Two qubits with Heisenberg exchange, and one mode with anisotropic coupling

With Pauli matrices X, Y, Z and an untruncated oscillator a, in units of a's quantum,
H = 0.25Z₁ + 0.5Z₂ − 0.5(X₁X₂ + Y₁Y₂ + Z₁Z₂) + a†a + [(0.8(X₁ + X₂) − 0.4i(Y₁ + Y₂))a† + h.c.].
Bound the ground energy E from below, by sums of squares and by constraints on the ground state's moments.

Bounds are rounded outwards (lower ones down, upper ones up). Gaps and percentages come from the printed numbers, unless stated otherwise.

H is real and commutes with Z₁Z₂(−1)^(a†a). A Ritz state with up to 16 quanta gives E ≤ −3.161066, which is S ≈ 1.91 below the uncoupled level at −1.250. Dropping the square A†A with A = 0.8(X₁ + X₂) − 0.4i(Y₁ + Y₂) + a leaves −1.6 − 0.39Z₁ − 0.14Z₂ − 1.78X₁X₂ − 0.82Y₁Y₂ − 0.5Z₁Z₂, so E ≥ −3.7120, a gap of 0.29 S.

Any other squares A†A may be dropped too, if what remains acts on the qubits alone. Letting A combine a, a† and qubit operators of the same symmetry gives −3.2456, closing 85% of that gap. Further terms in A, the best pair first, with the runners-up in brackets:
Z₁a and Z₁a†: −3.1965, 94% closed (in their place, the pair with Z₂a would reach about −3.2037 and that with Z₁Z₂a −3.2148).
X₁X₂a and X₁X₂a†: −3.1772, 97% closed (in their place, the pair with iY₁X₂a would reach about −3.1772 and that with iX₁Y₂a −3.1852).
iX₁Y₂a and iX₁Y₂a†: −3.1716, 98% closed (in their place, the pair with Z₂a would reach about −3.1716 and that with Z₁Z₂a −3.1729).

Pruned and rounded, such a certificate is H = R + Σ Qᵢⱼvᵢ†vⱼ, with Q positive semidefinite and given by its lower triangle:
v = (X₁, iY₁, X₂, iY₂, X₁Z₂, Z₁X₂, a, a†, Z₁a, Z₁a†),
Q = [0.538; −0.069, 0.25; 0.465, −0.354, 0.766; −0.007, 0.285, −0.355, 0.34; −0.139, −0.252, 0.21, −0.319, 0.342; 0.141, 0.038, 0.053, 0.065, −0.1, 0.053; 0.588, −0.315, 0.803, −0.292, 0.117, 0.099, 0.886; 0.052, 0.085, −0.067, 0.108, −0.117, 0.035, −0.034, 0.042; 0.044, 0.08, −0.067, 0.101, −0.108, 0.032, −0.037, 0.037, 0.036; 0.044, 0.08, −0.067, 0.101, −0.108, 0.032, −0.037, 0.037, 0.034, 0.036].
Expanding reproduces H's terms with oscillators, for example:
X₁a: 0.588 + 0.052 + 0.08 + 0.08 = 0.8
iY₁a: −0.044 + 0.044 + 0.315 + 0.085 = 0.4
X₂a: 0.803 − 0.067 + 0.032 + 0.032 = 0.8
iY₂a: 0.292 + 0.108 = 0.4
a†a: 0.886 + 0.042 + 0.036 + 0.036 = 1
X₁Z₂a: 0.117 − 0.117 = 0
iY₁Z₂a: 0.108 − 0.108 = 0
Z₁X₂a: −0.067 − 0.067 + 0.099 + 0.035 = 0
iZ₁Y₂a: −0.101 + 0.101 = 0
a²: −0.034 + 0.034 = 0
What remains is R = −2.367 − 0.068(Z₁ − Z₂) − 0.868X₁X₂ − 0.87Y₁Y₂ − 0.874Z₁Z₂, whose lowest eigenvalue gives E ≥ −3.243. This short version closes 85% of the first gap.

Allowing every A that is linear in the oscillator is the same as minimizing ⟨H⟩ over moments of degree 2 with all ⟨A†A⟩ ≥ 0, and gives −3.1716. An eigenstate also has ⟨[H, O]⟩ = 0, which that optimum violates. Of the most violated cases, these four gain most, with shares from unrounded bounds:
[H, X₁a] = −0.8 − 0.4Z₁ − 0.8X₁X₂ + 0.4iX₁Y₂ − X₁a + 0.5iY₁a − i(Y₁Z₂a − Z₁Y₂a) + 0.8(Z₁a² − Z₁a†a) has the mean 0.077. Imposed alone, it closes 20% of what is left.
[H, X₂a] = −0.8 − 0.4Z₂ − 0.8X₁X₂ + 0.4iY₁X₂ − X₂a + iY₂a + i(Y₁Z₂a − Z₁Y₂a) + 0.8(Z₂a² − Z₂a†a) has the mean 0.056. Imposed alone, it closes 11% of what is left.
[H, X₁Z₂a] = −0.8Z₂ + 0.4(X₁X₂ − Z₁Z₂) − 0.8iX₁Y₂ − i(Y₁a − Y₂a) − X₁Z₂a + 0.5iY₁Z₂a − 0.8(X₁X₂a² − X₁X₂a†a − Z₁Z₂a² + Z₁Z₂a†a) − 1.6i(X₁Y₂a² + X₁Y₂a†a) has the mean −0.054. Imposed alone, it closes 3.0% of what is left.
[H, iY₁Z₂a] = −0.4Z₂ + 0.4iY₁X₂ + 0.8(Y₁Y₂ − Z₁Z₂) − X₁a + X₂a + 0.5X₁Z₂a − iY₁Z₂a − 0.8i(Y₁X₂a² − Y₁X₂a†a) + 1.6(Y₁Y₂a² + Y₁Y₂a†a − Z₁Z₂a² − Z₁Z₂a†a) has the mean 0.077. Imposed alone, it closes under 1% of what is left.
A ground state has ⟨O†[H, O]⟩ ≥ 0 as well, since O cannot lower its energy. One case limits the fourth moment:
O = a²: ⟨1.6(X₁a†²a + X₂a†²a) − 0.8i(Y₁a†²a + Y₂a†²a) + 2a†²a²⟩ ≤ 0.

In the table O runs over the products whose commutator fits the degree, and ⟨Oᵢ†[H, Oⱼ]⟩ is a positive matrix.
constraints | moments | lower bound | gap/S | time
degree 2: squares | 27 | −3.1716 | 0.0055 | 10 ms
and [H, O] | 27 | −3.1655 | 0.0023 | 20 ms
and O†[H, O] | 27 | −3.1653 | 0.0022 | 40 ms
degree 4: squares alone | 65 | −3.1716 | 0.0055 | 60 ms
and O†[H, O] for O = a² | 65 | −3.1629 | 9.6e-4 | 30 ms
and [H, O] | 65 | −3.1624 | 7.0e-4 | 40 ms
and O†[H, O] | 65 | −3.161079* | 6.8e-6 | 0.1 s
*Proved, but the solver was too inaccurate to tell whether these constraints give more.
Squares of degree 4 alone gain nothing, as their quartic terms cannot cancel. The solver's residuals are bounded with the ground state's ‖aᵏψ‖ ≤ 2.4ᵏ, which follows from taking those powers for O. Maximizing ⟨H⟩ under the last row's constraints gives E ≤ −3.1575 with no trial state.

With ⟨H⟩ held below the Ritz bound, the sixth row encloses these moments of the equal mixture of ground states:
moment | first row's optimum (uncertified) | proved
⟨Z₁⟩ | −0.068 | [−0.068, −0.061]
⟨Z₂⟩ | −0.141 | [−0.141, −0.133]
⟨X₁X₂⟩ | 0.954 | [0.959, 0.965]
⟨Y₁Y₂⟩ | 0.060 | [0.024, 0.032]
⟨Z₁Z₂⟩ | −0.017 | [0.005, 0.011]
⟨X₁a⟩ | −1.538 | [−1.55, −1.53]
⟨iY₁a⟩ | −0.092 | [−0.090, −0.079]
⟨X₂a⟩ | −1.521 | [−1.54, −1.51]
⟨iY₂a⟩ | −0.088 | [−0.09, −0.07]